Temple's bound with a proved gap for a 15-site piece of the square lattice in the Hubbard model

The sites, with one orbital each, lie on a square grid:

 1   2   3
 4   5   6   7   8   9
        10  11  12  13
                14  15

The 20 nearest-neighbour bonds are 1–2–3, 4–5–6–7–8–9, 10–11–12–13, 14–15, 1–4, 2–5, 3–6, 6–10, 7–11, 8–12, 9–13, 12–14 and 13–15. The Hamiltonian is H = −t Σ hᵢⱼ + U Σ nᵢ↑nᵢ↓, where hᵢⱼ = Σσ (c†ᵢσ cⱼσ + h.c.) hops along a bond. Here t = 1 and U = 8, so energies are in units of t.

With four electrons and total spin 1, this finite lattice model has 5,460 multiplets, with energies E₀ ≤ E₁ ≤ …. We bound E₀ from both sides, using only products of the Hamiltonian with vectors.

Bounds are rounded outwards: lower ones (including Temple's ρ) down, and upper ones (the mean energies) up. Differences and percentages come from the printed numbers.

Temple's inequality says that a state with mean energy m and variance σ² gives E₀ ≥ m − σ²/(ρ − m), provided that m < ρ ≤ E₁. It follows from ⟨(H − E₀)(H − ρ)⟩ ≥ 0. A Ritz value for E₁ is an upper bound, so it can't serve as ρ. But the repulsion is positive, so no level Eⱼ falls as U grows, and at U = 0 all are known. The one-electron levels are ±2.8762, ±2.4681, ±1.7852, ±1.1100, ±0.9145, ±0.5173, ±0.3360 and 0. Listing their occupations from the lowest up, the free triplets begin:

level | occupations | energy
E₀ | 211 | −10.0057
E₁ | 121 | −9.5976
E₂ | 2101 | −9.3305
E₃ | 21001 | −9.1350
E₄ | 1201 | −8.9224
E₅ | 112 | −8.9147

The free E₁ gives ρ = −9.598, but at U = 8 the best trial state has m = −9.258502, which is above it. So start from E₃ ≥ −9.135 and raise U in steps, with the start and the steps planned from the numerical low spectrum up to the final U. Eⱼ ≥ x means that at most j levels lie below x, so finding i of them in a window under x leaves at most j − i below the window, there and at all larger U. Residuals verify each value to 10⁻⁴ (0.05 s in all, without the planning).

U | known | eigenvalues found below that | conclusion
1 | E₃ ≥ −9.135 | −9.1421 | E₂ ≥ −9.143
3.3 | E₂ ≥ −9.143 | −9.1527 | E₁ ≥ −9.153

So ρ = −9.153 is valid at U = 8, whereas such a chain from E₂ is estimated to end near −9.34. The trial states are Lanczos vectors grown from the free ground triplet, which has Σ⟨nᵢ↑nᵢ↓⟩ = 0.00183 + 0.00808 + 0.00381 + 0.00204 + 0.01152 + 0.03537 + 0.03161 + 0.01705 + 0.00458 + 0.00989 + 0.02660 + 0.04155 + 0.01805 + 0.00506 + 0.00414 = 0.22118, and so m ≈ −10.0057 + 8×0.22118. The tridiagonal matrix begins with −8.24, 2.82, −2.09, 0.09, 0.45 on its diagonal and 3.32, 2.60, 3.31, 4.94 beside it. Lehmann's bound is Temple's for the vector of the same Krylov space that makes it highest. Widths are shares of the 1.02 that m gains in all.

Lanczos steps | m ≥ E₀ | σ² | ρ − m | Temple | width | Lehmann | width
0 | −8.236 | 11.0 | −0.917 | no bound | – | no bound | –
1 | −9.156633 | 0.481 | 0.003633 | −141.6 | 12985% | −141.1 | 12936%
2 | −9.22883 | 0.1176 | 0.07583 | −10.78 | 152% | −10.52 | 127%
3 | −9.24404 | 0.04788 | 0.09104 | −9.77 | 52% | −9.60 | 35%
4 | −9.2513 | 0.0185 | 0.0983 | −9.44 | 19% | −9.38 | 13%
6 | −9.255 | 0.00483 | 0.102 | −9.303 | 4.7% | −9.281 | 2.5%
8 | −9.2571 | 0.00223 | 0.1041 | −9.279 | 2.1% | −9.2656 | 0.83%
10 | −9.2577 | 0.00156 | 0.1047 | −9.273 | 1.5% | −9.2619 | 0.41%
12 | −9.2582 | 0.000780 | 0.1052 | −9.2657 | 0.74% | −9.2603 | 0.21%
15 | −9.25843 | 0.000224 | 0.10543 | −9.2606 | 0.21% | −9.25905 | 0.061%
20 | −9.258502 | 0.000012 | 0.105502 | −9.25862 | 0.012% | −9.258552 | 0.0049%

Taking E₀ ≈ −9.258502, after four steps the upper bound is off by 0.0072 and Temple's by 0.18. The inequality allows the admixed states to sit at ρ, 0.106 above E₀, while their typical excitation energy σ²/(m − E₀) is 0.0185/0.0072 ≈ 2.6. The numerical E₁ ≈ −8.925 in place of ρ would narrow Temple's last bracket by a factor of 3.16. Temple's last bound is −9.25862, and Lehmann's best gives −9.258552 ≤ E₀ ≤ −9.258502. This triplet is nondegenerate, with the next at least 0.105502 higher.